The 4fπ level of AlHe¹⁴⁺ at R = 2.5 bohr

An electron in ℝ³ has H = −½Δ − 13/r_A − 2/r_B in atomic units, with A and B fixed 2.5 apart. In ξ = (r_A+r_B)/2.5 and η = (r_B−r_A)/2.5, 4fπ has axial angular momentum m = 1, no node in ξ and 2 nodes in η. We enclose the 4fπ eigenvalue E.

Bounds are rounded outwards (lower ones down, upper ones up). Gaps and percentages come from the printed numbers, unless stated otherwise.

At R = 0 the level is the 4f state of charge 15, at −225/32. 2pπ, 3dπ and 4fπ never cross, so at large R they end at −169/8 (n = 2 on A), −169/18 (n = 3 on A) and −169/32 (n = 4 on A), 4fπ with parabolic numbers n₁ = 0, n₂ = 2. The multipole series −169/32 − 2/R − 24/(13R²) − 144/(169R³) estimates −6.431, without proof.

With E = −(8/25)p², 2r_Ar_B(H−E) splits into
X = −∂(ξ²−1)∂ + 1/(ξ²−1) + p²(ξ²−1) − 37.5ξ on ξ > 1 and Y = −∂(1−η²)∂ + 1/(1−η²) + p²(1−η²) − 27.5η on |η| < 1.
Let α be X's lowest eigenvalue, and β Y's third. Both grow with p, and they cancel at the p of 4fπ. So any p and λ with α ≥ λ ≥ −β prove E ≥ −(8/25)p², and the reverse inequalities prove the reverse.

For a lower bound take p = 4.49 and λ = −26.9, and put ν = 37.5/2p = 1875/449 and x = 8.98(ξ−1). Expand in Laguerre functions, f = √x e^(−x/2) Σ cₖLₖ⁽¹⁾(x), whose squared norms go as the binomials C(k+1,1). X is the diagonal 17.96(k+1) − ν(ν−1) − 37.5, plus D†D with D = x d/dx + x/2 − 1426/449, minus 4.49/(x+17.96). D†D is a sum of squares that link neighbouring k. The last term is −1/4 plus more squares, since f²x/(x+17.96) is the minimum of (f−d)² + xd²/17.96 over a second series d with coefficients dₖ. Dropping the squares that reach k ≥ 3 can only lower X + 26.9. It leaves a diagonal tail ≥ 47.7 and this form, exact in the proof and rounded here:
−6.153c₀² + 23.61c₁² + 89.30c₂² + (2.676c₀ + 2c₁)² + 2(1.676c₁ + 3c₂)² + 0.25(c₀ − d₀)² + 0.5(c₁ − d₁)² + 0.75(c₂ − d₂)² + 0.02784(d₀ − d₁)² + 0.08352(d₁ − d₂)².
Gaussian elimination, here and below on the exact form, gives the pivots 0.278 (d₀), 1.03 (c₀), 0.608 (d₁), 5.78 (c₁), 0.822 (d₂), 90.0 (c₂). Each negative one counts an eigenvalue under λ, and with no negative pivot, α ≥ −26.9.

On series Σ (2l+1)uₗPₗ⁽¹⁾(η) of associated Legendre functions, Y − 26.9 has the form Σ C(l+1,2)[(2l+1)(l²+l−54.4)uₗ² + 27.5(l+2)(uₗ−uₗ₊₁)² + 20.1601(l+2)(l+3)(uₗ−uₗ₊₂)²/(2l+3)]. Dropping the squares that reach l ≥ 11 leaves a tail ≥ 77.6 and this symmetric 10×10 band matrix:
l | diagonal | to l+1 | to l+2 | pivot
1 | −26.32 | −82.5 | −48.38 | −26.3
2 | −140.7 | −330 | −172.8 | 118
3 | −174.2 | −825 | −403.2 | −355
4 | 321.6 | −1650 | −769.7 | 3394
5 | 2217 | −2888 | −1303 | 2625
6 | 6924 | −4620 | −2032 | 3362
7 | 16513 | −6930 | −2988 | 4799
8 | 33835 | −9900 | −4202 | 9116
9 | 56939 | −13613 | – | 25168
10 | 82032 | – | – | 62198
With 2 negative pivots, β ≥ 26.9 and E ≥ −(8/25)(4.49)² ≥ −6.46.

For an upper bound keep every square, but set the coefficients with k ≥ 3 or l ≥ 11 to zero, which can only raise α and β. At p = 4.45, λ = −26.9 and ν = 375/89, X + 26.9 gives
−6.590c₀² + 22.42c₁² + 87.03c₂² + (2.713c₀ + 2c₁)² + 2(1.713c₁ + 3c₂)² + 3(0.7135c₂)² + 0.25(c₀ − d₀)² + 0.5(c₁ − d₁)² + 0.75(c₂ − d₂)² + 0.02809(d₀ − d₁)² + 0.08427(d₁ − d₂)² + 0.1685d₂²,
which is about −0.96 at (d₀, c₀, d₁, c₁, d₂, c₂) = (3, 5, 0, −1, 0, 0), so α < −26.9. Y − 26.9 gives Σ C(l+1,2)[(2l+1)(l²+l−54.4)uₗ² + 27.5(l+2)(uₗ−uₗ₊₁)² + 19.8025(l+2)(l+3)(uₗ−uₗ₊₂)²/(2l+3)]:
l | diagonal | to l+1 | to l+2 | pivot
1 | −27.17 | −82.5 | −47.53 | −27.2
2 | −143.8 | −330 | −169.7 | 107
3 | −182.2 | −825 | −396.1 | −422
4 | 304.8 | −1650 | −756.1 | 3007
5 | 2187 | −2888 | −1280 | 2439
6 | 6874 | −4620 | −1996 | 2900
7 | 16437 | −6930 | −2935 | 2451
8 | 33725 | −9900 | −4127 | −18887
9 | 62487 | −13613 | – | 87767
10 | 107495 | – | – | 107570
With 3 negative pivots, β < 26.9 and E < −6.33.

Keeping N Laguerre and L Legendre terms, and tuning p, gives these bounds on E. The spreads are the distances between the two bounds on α, and on β, at the true p.
N | L | α spread | β spread | lower | upper | gap/(−E) | time
0 | 0 | – | – | −57.9 | none | – | 7 ms
2 | 4 | 0.2 | 25 | −14.3 | −5.2 | 142% | 8 ms
2 | 6 | 0.2 | 5 | −7.24 | −6.11 | 18% | 9 ms
2 | 8 | 0.2 | 0.8 | −6.59 | −6.38 | 3.3% | 7 ms
3 | 10 | 0.0003 | 0.01 | −6.4082 | −6.4055 | 0.042% | 8 ms
3 | 12 | 0.0003 | 6×10⁻⁵ | −6.405860 | −6.405773 | 0.0014% | 9 ms
4 | 14 | 1×10⁻⁷ | 1×10⁻⁷ | −6.405788146 | −6.405788091 | 8.6×10⁻⁷% | 9 ms
The first row, with no squares, solves 4p + 18.75/p − 351.5625/p² = 53.25. With long cuts but one whole group of squares omitted, the bound is −16.6 without p²(1−η²) (159% too low), −14.3 without 27.5(1−η) (123% too low), −7.52 without D†D (17% too low) and −6.4126 without the differences of the dₖ (0.11% too low). The estimate −6.431 was 0.39% too low.

Uncertified, the eigenfunctions of X and Y for 4fπ have ⟨ξ⟩ = 1.310, ⟨ξ²⟩ = 1.761, ⟨η⟩ = 0.182 and ⟨η²⟩ = 0.249. So ⟨1/r_A⟩ = (4/5)(1.310 + 0.182)/(1.761 − 0.249) = 0.789, ⟨1/r_B⟩ = (4/5)(1.310 − 0.182)/(1.761 − 0.249) = 0.597. Their unrounded values give ⟨−½Δ⟩ = 5.04 and, by the virial theorem, dE/dR = 0.55.

Changing the number of η nodes from 2, cuts that reach a gap of 0.01% before rounding give:
level | ξ, η nodes | p | N | L | E
2pπ | 0, 0 | 8.3 | 2 | 12 | [−21.922, −21.920]
3dπ | 0, 1 | 5.7 | 3 | 11 | [−10.289, −10.288]
4fπ | 0, 2 | 4.5 | 3 | 11 | [−6.4061, −6.4057]
5gπ | 0, 3 | 3.8 | 4 | 11 | [−4.7007, −4.7005]
6hπ | 0, 4 | 3.2 | 5 | 11 | [−3.3676, −3.3673]